Anticommutation bounds for the Kitaev–Heisenberg model on a ring of 6 with a dangling site on each vertex

With Pauli matrices X, Y, Z on 12 sites, H is the sum of
3XᵢXⱼ − YᵢYⱼ − ZᵢZⱼ on i–j = 1–6, 2–8, 3–9, 4–10, 5–11
−XᵢXⱼ + 3YᵢYⱼ − ZᵢZⱼ on i–j = 1–7, 2–3, 4–5, 6–12
−XᵢXⱼ − YᵢYⱼ + 3ZᵢZⱼ on i–j = 1–2, 3–4, 5–6
Bound its lowest eigenvalue E₀.

Bounds, including those on the stars' eigenvalues, are rounded outwards (lower ones down, upper ones up). Percentages come from the printed bounds.

The 36 terms alone give E₀ ≥ −12×3 − 24×1 = −60. If strings P anticommute in pairs, (Σ cP)² = Σ c². Split H into such groups, and add up their minima:
  3X₁X₆ + 3Y₆Y₁₂ + 3Z₅Z₆ ≥ −√27
  −Y₁Y₆ − Z₆Z₁₂ − X₅X₆ ≥ −√3
  −Z₁Z₆ + 3Y₁Y₇ − X₁X₂ ≥ −√11
  3X₂X₈ + 3Y₂Y₃ + 3Z₁Z₂ ≥ −√27
  −Z₂Z₈ − X₂X₃ − Y₁Y₂ ≥ −√3
  3X₃X₉ − Z₂Z₃ − Y₃Y₄ ≥ −√11
  3X₄X₁₀ + 3Y₄Y₅ + 3Z₃Z₄ ≥ −√27
  −Y₄Y₁₀ − X₄X₅ ≥ −√2
  −Z₄Z₁₀ − X₃X₄ ≥ −√2
  3X₅X₁₁ − Z₄Z₅ − Y₅Y₆ ≥ −√11
  the 8 terms left, one by one, ≥ −8
So E₀ ≥ −3×√27 − 2×√3 − 3×√11 − 8×1 − 2×√2 ≥ −39.831.

Halving some terms between two groups does better:
  1.5X₁X₆ + 3Y₁Y₇ + 1.5Z₁Z₂ ≥ −√13.5
  1.5X₁X₆ + 3Y₆Y₁₂ + 1.5Z₅Z₆ ≥ −√13.5
  −0.5Y₁Y₆ − Z₁Z₇ − 0.5X₁X₂ ≥ −√1.5
  −0.5Y₁Y₆ − Z₆Z₁₂ − 0.5X₅X₆ ≥ −√1.5
  −0.5Z₁Z₆ − X₁X₇ − 0.5Y₁Y₂ ≥ −√1.5
  −0.5Z₁Z₆ − X₆X₁₂ − 0.5Y₅Y₆ ≥ −√1.5
  3X₂X₈ + 1.5Y₂Y₃ + 1.5Z₁Z₂ ≥ −√13.5
  −Y₂Y₈ − 0.5Z₂Z₃ − 0.5X₁X₂ ≥ −√1.5
  −Z₂Z₈ − 0.5X₂X₃ − 0.5Y₁Y₂ ≥ −√1.5
  3X₃X₉ + 1.5Y₂Y₃ + 1.5Z₃Z₄ ≥ −√13.5
  −Y₃Y₉ − 0.5Z₂Z₃ − 0.5X₃X₄ ≥ −√1.5
  −Z₃Z₉ − 0.5X₂X₃ − 0.5Y₃Y₄ ≥ −√1.5
  3X₄X₁₀ + 1.5Y₄Y₅ + 1.5Z₃Z₄ ≥ −√13.5
  −Y₄Y₁₀ − 0.5Z₄Z₅ − 0.5X₃X₄ ≥ −√1.5
  −Z₄Z₁₀ − 0.5X₄X₅ − 0.5Y₃Y₄ ≥ −√1.5
  3X₅X₁₁ + 1.5Y₄Y₅ + 1.5Z₅Z₆ ≥ −√13.5
  −Y₅Y₁₁ − 0.5Z₄Z₅ − 0.5X₅X₆ ≥ −√1.5
  −Z₅Z₁₁ − 0.5X₄X₅ − 0.5Y₅Y₆ ≥ −√1.5
So E₀ ≥ −6×√13.5 − 12×√1.5 ≥ −36.743.

Or split H into stars, each with half of each of one site's bonds. Their lowest eigenvalues are at least −4.202 for {1…6} and −2.5 for {7…12}, so E₀ ≥ −40.212.

From above, take a stabilizer state with Y₂Y₈ = Y₃Y₉ = Y₄Y₁₀ = Y₅Y₁₁ = X₁X₇ = X₆X₁₂ = +1 and X₂X₈ = X₃X₉ = X₄X₁₀ = X₅X₁₁ = Y₁Y₇ = Y₆Y₁₂ = −1. Then Z₂Z₈ = −X₂X₈·Y₂Y₈ = +1, Z₃Z₉ = −X₃X₉·Y₃Y₉ = +1, Z₄Z₁₀ = −X₄X₁₀·Y₄Y₁₀ = +1, Z₅Z₁₁ = −X₅X₁₁·Y₅Y₁₁ = +1, Z₁Z₇ = −X₁X₇·Y₁Y₇ = +1 and Z₆Z₁₂ = −X₆X₁₂·Y₆Y₁₂ = +1. The other 18 terms average 0, as each anticommutes with one of these (X₁X₆ with Y₁Y₇, Y₁Y₆ with X₁X₇, Z₁Z₆ with X₁X₇, X₂X₃ with Y₂Y₈, Y₂Y₃ with X₂X₈, Z₂Z₃ with X₂X₈, X₄X₅ with Y₄Y₁₀, Y₄Y₅ with X₄X₁₀, …). So E₀ ≤ −6×3 − 12×1 = −30.

A Lanczos vector on 4096 states certifies E₀ ≤ −34.70287. Relative to that upper bound, the groups are 5.9% off, the stars 16% and the stabilizer state 14%. A moment bound minimizes ⟨H⟩ requiring only ⟨O†O⟩ ≥ 0, for O in the span of 1 and:
  the 36 single Paulis (108 moments after symmetry): E₀ ≥ −57.917, 67% off
  the 36 terms, knowing only which anticommute (Lovász): E₀ ≥ −36.743, 5.9% off
  the terms, with their true products (276 moments): E₀ ≥ −36.719, 5.8% off
  + all strings on a site or bond (639 moments, 0.3 s): E₀ ≥ −34.969, 0.77% off
  + products of touching terms (3237 moments, 11 s): E₀ ≥ −34.748, 0.13% off

Uncertified means of each type of term:
term | Lovász | last relaxation | a ground state
XX on 1–6, 2–8, 3–9, … | −0.734 | −0.747 | −0.750
YY on 1–6, 2–8, 3–9, … | 0.734 | 0.742 | 0.744
ZZ on 1–6, 2–8, 3–9, … | 0.734 | 0.719 | 0.722
XX on 1–7, 2–3, 4–5, … | 0.612 | 0.577 | 0.575
YY on 1–7, 2–3, 4–5, … | −0.612 | −0.597 | −0.597
ZZ on 1–7, 2–3, 4–5, … | 0.612 | 0.536 | 0.535
XX on 1–2, 3–4, 5–6 | 0.408 | 0.270 | 0.260
YY on 1–2, 3–4, 5–6 | 0.408 | 0.256 | 0.245
ZZ on 1–2, 3–4, 5–6 | −0.408 | −0.339 | −0.334